TM gap above band 6 of a centred rectangular photonic crystal of square rods, with plane group c2mm

Light in the plane of an infinite crystal obeys −∇²E = (2πν)² εE, for the field perpendicular to the plane, where ν is 1 over the vacuum wavelength. The cell is spanned by perpendicular vectors of lengths 1 and 1.25, with the extra translation (1/2, 1/2). With centres in fractional coordinates, ε = 6 in squares of side 0.1 (parallel to the axes) centred at (0.15, 0.15), (0.15, 0.85), (0.35, 0.35) and (0.35, 0.65); ε = 6 in squares of side 0.14 (parallel to the axes) centred at (0, 0.3) and (0, 0.7); and ε = 1 elsewhere. Bound max ν₆(k) and min ν₇(k) over the Brillouin zone.

Bounds, including that on |k|, are rounded outwards (lower ones down, upper ones up). So are the percentages that bound gap/midgap, which come from the printed bounds on ν.

Wave vectors are listed in the reciprocal basis, so exp(2πi G·r) is periodic for integers G = (h, j) with h + j even, and |G|² = h² + 0.64j². The squares fill f = 8×0.1²/1.25 ≈ 0.06400 and 4×0.14²/1.25 ≈ 0.06272 of the cell. So ε has mean 1.634 and Fourier coefficients 5 × Σ f F S, where F is the product of sin x/x at x = π × side × each Cartesian component of G, and S is the mean of exp(−2πi G·r) over the centres. These are the first few, with each entry calculated from unrounded values:

G | G² | F | S | coefficient
(1, 1) | 1.64 | 0.973, 0.948 | 0.345, −0.309 | 0.016
(0, 2) | 2.56 | 0.958, 0.919 | −0.309, −0.809 | −0.328
(2, 0) | 4 | 0.935, 0.876 | −0.309, 1 | 0.182
(2, 2) | 6.56 | 0.897, 0.805 | 0.095, −0.809 | −0.177
(1, 3) | 6.76 | 0.893, 0.798 | −0.559, 0.809 | 0.043
(3, 1) | 9.64 | 0.849, 0.719 | −0.559, −0.309 | −0.222
(0, 4) | 10.24 | 0.840, 0.701 | −0.809, 0.309 | −0.149

Write [g] for a function's matrix in the kept plane waves. Ritz's method, with [ε], gives upper bounds. By Cauchy–Schwarz, multiplication by a positive g is at least the operator that is [1/g]⁻¹ on those waves and 0 on the rest. Apply that to g = c − ε, with a constant c > 6. The omitted waves then decouple and see ε = c. So replacing [ε] by c − [1/g]⁻¹ gives lower bounds, so long as each omitted wave has |k + G|² ≥ cν².

Symmetry and time reversal leave 1/4 of the zone, a quadrilateral with corners Γ = (0, 0), (0, 1), (41/50, 0) and (9/50, 1). There |k| ≤ 0.820, so c = (least omitted |G| − 0.820)²/1.55², rounded down, serves up to ν = 1.55. Where a coarse search puts the edges:

waves | next G² | c | ν₆ at (0, 1) | ν₇ at Γ | time
17 | 9.64 | 2.17 | ≤ 1.290, no lower bound | ≤ 1.331, no lower bound | 5 ms
41 | 23.04 | 6.59 | [0.994, 1.261] | [1.101, 1.312] | 12 ms
131 | 66.56 | 22.4 | [1.204, 1.224] | [1.2883, 1.2966] | 48 ms
349 | 179.84 | 65.9 | [1.2168, 1.2209] | [1.2940, 1.2956] | 0.5 s

With 349 waves, the symmetry points and corners have:

k | vacuum ν² | ν₆ | ν₇
Γ | 0, 41/25 (×4), 64/25 (×2) | [1.101, 1.105] | [1.294, 1.296]
(1/2, 1/2) | 0.41 (×2), 1.69 (×2), 2.41 (×2), 3.69 (×2) | [1.117, 1.122] | [1.431, 1.434]
(0, 1) | 16/25 (×2), 1 (×2), 89/25 (×4) | [1.216, 1.221] | [1.458, 1.461]
(41/50, 0) | 0.67 (×3), 1.39, 3.23 (×2), 3.95 (×4) | [1.206, 1.211] | [1.445, 1.448]

The quadratic form is convex in k. So on a triangle, the top Ritz value in the centre's six lowest states is greatest at a corner, and bounds ν₆ from above. Five triangles give ν₆ ≤ 1.2617:

corners | its ν there
Γ, (0, 1), (9/50, 1) | 1.2202, 1.2617, 1.2557
Γ, (41/100, 0), (1/2, 1/2) | 1.1319, 1.1562, 1.1854
Γ, (1/2, 1/2), (9/100, 1/2) | 1.1628, 1.1952, 1.1668
(9/100, 1/2), (1/2, 1/2), (9/50, 1) | 1.1881, 1.1409, 1.2555
(41/100, 0), (41/50, 0), (1/2, 1/2) | 1.1566, 1.2460, 1.1387

For ν₇, take the lower-bound form, replace it by its tangent in k at the centre, and add a large penalty, of rank six, on its own six lowest states there. The least eigenvalue is then at most ν₇², and concave in k, so it's least at a corner. Five triangles give ν₇ ≥ 1.1877, as the worst cell keeps the better bound that the same test gave on a larger cell, from which it was cut:

corners | its ν there | bound kept from a larger cell
Γ, (0, 1), (9/100, 1/2) | 1.2010, 1.3951, 1.3933 | –
Γ, (1/2, 1/2), (9/100, 1/2) | 1.2207, 1.4038, 1.3815 | –
Γ, (41/50, 0), (1/2, 1/2) | 1.1760, 1.3759, 1.3998 | 1.1877 on Γ, (41/50, 0), (9/50, 1)
(9/100, 1/2), (0, 1), (9/50, 1) | 1.3698, 1.4481, 1.4345 | –
(9/100, 1/2), (1/2, 1/2), (9/50, 1) | 1.3780, 1.4042, 1.4041 | –

Now bisect the worst cell repeatedly, each half keeping its parent's bound if that is better.

triangles | max ν₆ ≤ | min ν₇ ≥ | gap/midgap ≥ | time
2 + 2 | 1.3325 | 1.1549 | not proved | 0.2 s
5 + 5 | 1.2617 | 1.1877 | not proved | 0.7 s
20 + 20 | 1.2244 | 1.2877 | 5.0% | 3.1 s
80 + 80 | 1.2209 | 1.2940 | 5.8% | 11 s

So 1.2209 < ν < 1.2940 has no TM mode. Conversely ν₆ ≥ 1.2168 at (0, 1) and ν₇ ≤ 1.2956 at Γ, which encloses both edges and limits the ratio to 6.3%. Before rounding, the cutoff's uncertainty in those two levels makes up nearly all of the enclosures' combined width. Those two Ritz states hold 79% and 32% of their electric energy where ε = 6.

TE modes fill this gap: band 5 runs from below 1.203 at Γ to above 1.549 at (0, 1).

With 143 waves and other sizes:

side | max ν₆ | min ν₇
0.07, 0.11 | [1.400, 1.445] | [1.354, 1.366]
0.09, 0.13 | [1.257, 1.287] | [1.308, 1.320]
0.11, 0.15 | [1.145, 1.167] | [1.259, 1.272]
0.13, 0.17 | [1.058, 1.077] | [1.200, 1.215]